Gap of a valence-bond solid of spin 5/2

An infinite chain repeats the sites A, B, of spins 5/2, 5/2. H = Σhᵢ has 2P(4) + P(5) on AB and P(3) + P(4) + P(5) on BA, where P(J) projects two neighbours on total spin J. Bound the bulk gap Δ.

All bounds are rounded outwards (lower ones down, upper ones up). The percentage width comes from the printed bounds, as does the percentage after “at least”, which is rounded down.

The ground state Ω has n = 2, 3 spin-½ singlets on AB, BA, which caps J at 3, 2, and is unique by the AKLT argument. With x = Sᵢ·Sᵢ₊₁:
AB: J = 0, 1, 2, 3, 4, 5 has x = −35/4, −31/4, −23/4, −11/4, 5/4, 25/4
BA: J = 0, 1, 2, 3, 4, 5 has x = −35/4, −31/4, −23/4, −11/4, 5/4, 25/4, so h = (4x + 35)(4x + 31)(4x + 23)(48x² − 408x + 755)/12902400

Upper bounds. The single mode ΣuᵢSᵢᶻΩ is orthogonal to Ω. Sᵢᶻ raises a bond's total spin J by at most 1, so the bond costs K|uᵢ − uᵢ₊₁|², with K the product of the top J's probability, the mean squared matrix element and the first penalty. Correlations are ⟨SᵢᶻSⱼᶻ⟩ = (Sᵢ+1)(Sⱼ+1)/3 times −n/(n+2) for each bond between.
bond | J: probability | squared element | K | −n/(n+2)
AB | 0: 1/8, 1: 63/200, 2: 7/20, 3: 21/100 | 3 → 4: 20/21 | 2/5 | −1/2
BA | 0: 2/9, 1: 7/15, 2: 14/45 | 2 → 3: 27/20 | 21/50 | −3/5
For uᵢ = (−1)ⁱ a cell has energy 82/25 and squared norm 77/3, so Δ ≤ 246/1925. Optimizing a plane wave that alters Ω's matrix-product tensors on 1, 2, 3 sites (17, 98, 486 parameters, 1 s) gives Δ ≤ 0.125, 0.0868, 0.0811 at a phase per cell of 0. On 2 sites, waves with Sᶻ = 0, 1, 2 give 0.0868, 0.0868, 0.219.

On three sites the penalized spins of the two bonds overlap by 6j symbols. The lowest sectors of h₁ + h₂ with several states in which both bonds can be penalized:
sites | total spin | bond spins | overlaps | least nonzero level
ABA | 3/2 | 4 × 3,4 | [[√21/14,1/14]] | (E − 1)(49E² − 147E + 87) = 0, E = (21 − √93)/14
ABA | 5/2 | 4,5 × 3,4,5 | [[19√7/84,1/4,√11/84], [5√77/252,√11/84,1/252]] | (E − 1)(38416E⁴ − 192080E³ + 312081E² − 200361E + 41976) = 0, E = 0.4145
ABA | 7/2 | 4,5 × 3,4,5 | [[√77/14,1/2,1/7], [√77/21,1/7,1/42]] | (E − 1)(28812E⁴ − 144060E³ + 215453E² − 108339E + 9075) = 0, E = 0.1037
ABA | 9/2 | 4,5 × 3,4,5 | [[√35/28,19/28,√91/28], [√65/12,√91/28,1/12]] | (E − 1)(2352E³ − 11760E² + 16895E − 6567) = 0, E = 0.6305
ABA | 11/2 | 4,5 × 3,4,5 | [[−√13/6,1/2,√14/6], [√182/18,√14/6,2/9]] | 1
ABA | 13/2 | 4,5 × 4,5 | [[−1/2,√3/2], [√3/2,1/2]] | 2
BAB has the same least levels as ABA.
Over all sectors, listed or not, the nonzero levels are at least 0.1036 on ABA and BAB. As H² ≥ Σ(hᵢ + hᵢ₊₁)² − Σhᵢ², and h² is at most its largest weight times h, H² ≥ γH holds with γ, set by AB, equal to 0.1036 + 0.1036 − 2, which is not positive.

Lower bounds. Let εₘ be the least nonzero level of m consecutive terms with open ends. Terms more than 1 apart commute, so their products are ≥ 0, and ‖h‖ ≤ 2. Squaring the block and adding its translates, as Knabe did, then gives Δ ≥ (mεₘ − 2)/(m − 1), which no length below makes positive. More flexibly, a semidefinite program makes Σᵢⱼhᵢhⱼ/(m − |i − j|) − γΣhᵢ/m + Y⊗1 − 1⊗Y ≥ 0 on the block, where Y acts on the excited states of m − 1 terms, within each total spin. Over all translates Y cancels and only distant products are missing, so H² ≥ γH and Δ ≥ γ.
m | largest matrix | εₘ ≥ | its total spin and sites | unknowns in Y | γ | seconds
2 | 6 | 0.1036 | 7/2, ABA | 5 | fails (≈ −1.1) | 0.05
3 | 24 | 0.0910 | 2, ABAB | 114 | fails (≈ −0.11) | 0.2
4 | 120 | 0.0944 | 7/2, ABABA | 2704 | 0.0569 | 11

What mattered at m = 4. Each version of that inequality is limited by a worst block state (uncertified), whose products at distance 0, 1, … add up to about the best γ, in units of its energy. With Y = 0 it has 16, 34, 34, 16% of its energy on successive terms (averaged over degenerate states), whereas Y forces equal shares, on average over where the block starts.
version | % of its energy in the leading parts of h | products by distance | γ
Y = 0 | BA(3): 49, AB(4): 31, BA(4): 12, AB(5): 7, the rest: 1 | 1.310, −1.746, 0.219, 0.008 | none
no products beyond distance 1 | BA(3): 43, AB(4): 30, BA(4): 17, AB(5): 9, the rest: 1 | 1.300, −1.686 | none
full | BA(3): 53, AB(4): 30, BA(4): 10, AB(5): 7, the rest: <1 | 1.2947, −1.4726, 0.2255, 0.0093 | 0.0569

So 0.0569 ≤ Δ ≤ 0.0811, a width of 30% of the upper bound. The bound from the best explicit u above is too high by at least 57%.